A sum of squares for three coupled anharmonic coordinates

(a) A particle in three dimensions has H = −∇² + V with V = x²y² + 4y⁴ + x²/2 − 4yz + 9z² (ħ²/2m = 1). E₀ is its lowest energy. Enclose E₀ between a sum of squares and a Gaussian.
(b) As in (a), with V = 4x²y² + 4y⁴ + x²/2 − 4yz + 9z².

Bounds are rounded outwards (lower ones down, upper ones up). Gaps and percentages come from the rounded numbers as printed.

(a) For any real vector field W, H = ΣAᵢ†Aᵢ + U with Aᵢ = ∂ᵢ + Wᵢ and U = V + div W − |W|². So E₀ ≥ min U.

W = (2x/3, 2y/3, 2z/3) has div W = 2 and |W|² = 4x²/9 + 4y²/9 + 4z²/9, so
  U = x²y² + 4y⁴ + x²/18 − 4y²/9 − 4yz + 77z²/9 + 2
    = 4(y² − 11/36)² + x²y² + x²/18 + 2(y − z)² + 59z²/9 + 527/324
and E₀ ≥ 527/324 > 1.62.

W = (2x/3, 4y/3, 7z/3) has div W = 13/3 and |W|² = 4x²/9 + 16y²/9 + 49z²/9, so
  U = x²y² + 4y⁴ + x²/18 − 16y²/9 − 4yz + 32z²/9 + 13/3
    = 4(y² − 7/18)² + x²y² + x²/18 + (4/3)(y − 3z/2)² + 5z²/9 + 302/81
and E₀ ≥ 302/81 > 3.72.

W = (7x/10, 7y/5 − 9z/20, 59z/20 − 9y/20) has div W = 101/20 and |W|² = 49x²/100 + 173y²/80 − 783yz/200 + 1781z²/200, so
  U = x²y² + 4y⁴ + x²/100 − 173y²/80 − 17yz/200 + 19z²/200 + 101/20
    = 4(y² − 11/40)² + x²y² + x²/100 + (3/80)(y − 17z/15)² + 281z²/6000 + 1899/400
and E₀ ≥ 1899/400 > 4.74.

Upper bound. Let ψ² be Gaussian with covariance C = [[α, 0, 0], [0, β, κ], [0, κ, δ]] and mean 0, so that its kinetic energy is tr C⁻¹/4. Here ⟨V⟩ = αβ + 12β² + α/2 − 4κ + 9δ. With α = 3/5, β = 1/5, δ = 3/20 and κ = 1/40, E₀ ≤ (5/12 + 60/47 + 80/47) + (3/25 + 12/25 + 3/10 − 1/10 + 27/20) = 7819/1410 < 5.55.

So 4.74 ≤ E₀ ≤ 5.55, a gap of 15% of the zero-point energy (5.49). Numerically (uncertified) E₀ ≈ 5.473. On the same scale the lower bounds 1.62, 3.72 and 4.74 miss it by 70%, 32% and 13%, and the upper by 1.4%.

(b) W = (2x/3, 2y/3, 2z/3) has div W = 2 and |W|² = 4x²/9 + 4y²/9 + 4z²/9, so
  U = 4x²y² + 4y⁴ + x²/18 − 4y²/9 − 4yz + 77z²/9 + 2
    = 4(y² − 11/36)² + 4x²y² + x²/18 + 2(y − z)² + 59z²/9 + 527/324
and E₀ ≥ 527/324 > 1.62.

W = (2x/3, 4y/3, 7z/3) has div W = 13/3 and |W|² = 4x²/9 + 16y²/9 + 49z²/9, so
  U = 4x²y² + 4y⁴ + x²/18 − 16y²/9 − 4yz + 32z²/9 + 13/3
    = 4(y² − 7/18)² + 4x²y² + x²/18 + (4/3)(y − 3z/2)² + 5z²/9 + 302/81
and E₀ ≥ 302/81 > 3.72.

W = (7x/10, 3y/2 − 2z/5, 29z/10 − 2y/5) has div W = 51/10 and |W|² = 49x²/100 + 241y²/100 − 88yz/25 + 857z²/100, so
  U = 4x²y² + 4y⁴ + x²/100 − 241y²/100 − 12yz/25 + 43z²/100 + 51/10
    = 4(y² − 8/25)² + 4x²y² + x²/100 + (3/20)(y − 8z/5)² + 23z²/500 + 5863/1250
and E₀ ≥ 5863/1250 > 4.69.

Upper bound. Here ⟨V⟩ = 4αβ + 12β² + α/2 − 4κ + 9δ. With α = 2/5, β = 1/5, δ = 1/5 and κ = 3/100, E₀ ≤ (5/8 + 500/391 + 500/391) + (8/25 + 12/25 + 1/5 − 3/25 + 9/5) < 5.87.

So 4.69 ≤ E₀ ≤ 5.87, a gap of 20% of the zero-point energy (5.79). Numerically (uncertified) E₀ ≈ 5.773. On the same scale the lower bounds 1.62, 3.72 and 4.69 miss it by 72%, 35% and 19%, and the upper by 1.7%.